Two electrons in a prolate quantum dot

Two electrons in a trap with frequencies 2, 2 and 1 have the relative Hamiltonian H = p² + ¼[4(x² + y²) + z²] + λ/r on ℝ³, in oscillator units, with λ = 2. E₁ ≤ E₂ ≤ … are its singlet levels that are even in z, with angular momentum 0 about that axis.

Bounds, including ρ, are rounded outwards (lower ones down, upper ones up). Gaps come from the printed numbers.

At λ = 0, the levels (i + ½) + 2(j + 1), with i even and j = 0, 2, …, begin with 2.5 at (0, 0), 4.5 at (2, 0), 6.5 at (0, 2), 6.5 at (4, 0) and 8.5 at (2, 2). The tangent 2/r ≥ 3/1.75 − r²/1.75³ takes 0.7464 off each squared trap frequency, leaving modes 0.5036 and 1.8038. So E₁ ≥ 3.769 from 1.7143 + 0.5 × 0.5036 + 1 × 1.8038 and E₂ ≥ 4.777 from 1.7143 + 2.5 × 0.5036 + 1 × 1.8038.

Trial functions are rᵏ Y(l, m = 0) exp(−0.35r²), with θ the angle from the z axis and |l| ≤ k ≤ D. H sends rᵏ to [l(l + 1) − k(k + 1)]rᵏ⁻² + λrᵏ⁻¹ + (1.4k + 2.1)rᵏ + (0.51 − 0.75 cos²θ)rᵏ⁺², and between l = 0, 2 and 4, cos²θ has diagonal 1/3, 11/21, 39/77 and couplings √(4/45) and √(16/245).

Levels rise with λ, and if Eₙ₊₁ ≥ ρ, a state with mean η < ρ and variance σ² proves Eₙ ≥ η − σ²/(ρ − η). So start from E₅ ≥ 8.5, and raise λ while the Ritz value of E₄ (D = 28) stays under that.
λ | Ritz values just below η | η − σ²/(ρ − η) | from here on
2 | 4.19, 5.64, 7.37 | 7.9255 − (1.2×10⁻¹³)/(8.5 − 7.9255) | E₄ ≥ 7.925

At λ = 2, take ρ = 7.925. On the lowest three Ritz vectors, each negative eigenvalue μ of H − ρ against (H − ρ)² gives one of Lehmann's lower bounds ρ + 1/μ, from E₃ down. E₁'s gap is relative to its Coulomb shift 1.69.
D | functions | E₃ | E₂ | E₁ | σ² for E₁ | gap | time
4 | 9 | [5.64, 7.82] | [4.18, 5.72] | [0.75, 4.20] | 0.019 | 204% | 7 ms
6 | 16 | [6.41, 7.49] | [5.603, 5.651] | [4.18752, 4.18809] | 0.0017 | 0.034% | 10 ms
8 | 25 | [7.18, 7.39] | [5.6409, 5.6438] | [4.187889, 4.187921] | 0.00011 | 0.0019% | 10 ms
12 | 49 | [7.3706, 7.3733] | [5.643127, 5.643142] | [4.187911735, 4.187911824] | 3.3×10⁻⁷ | 5.3×10⁻⁶% | 30 ms
For E₁ alone, ρ = 4.777 would have served too. E₁'s trial state has weights 0.8611, 0.1306, 0.0079, 0.0004 in l = 0, 2, 4, 6, and under 0.0001 in each other l.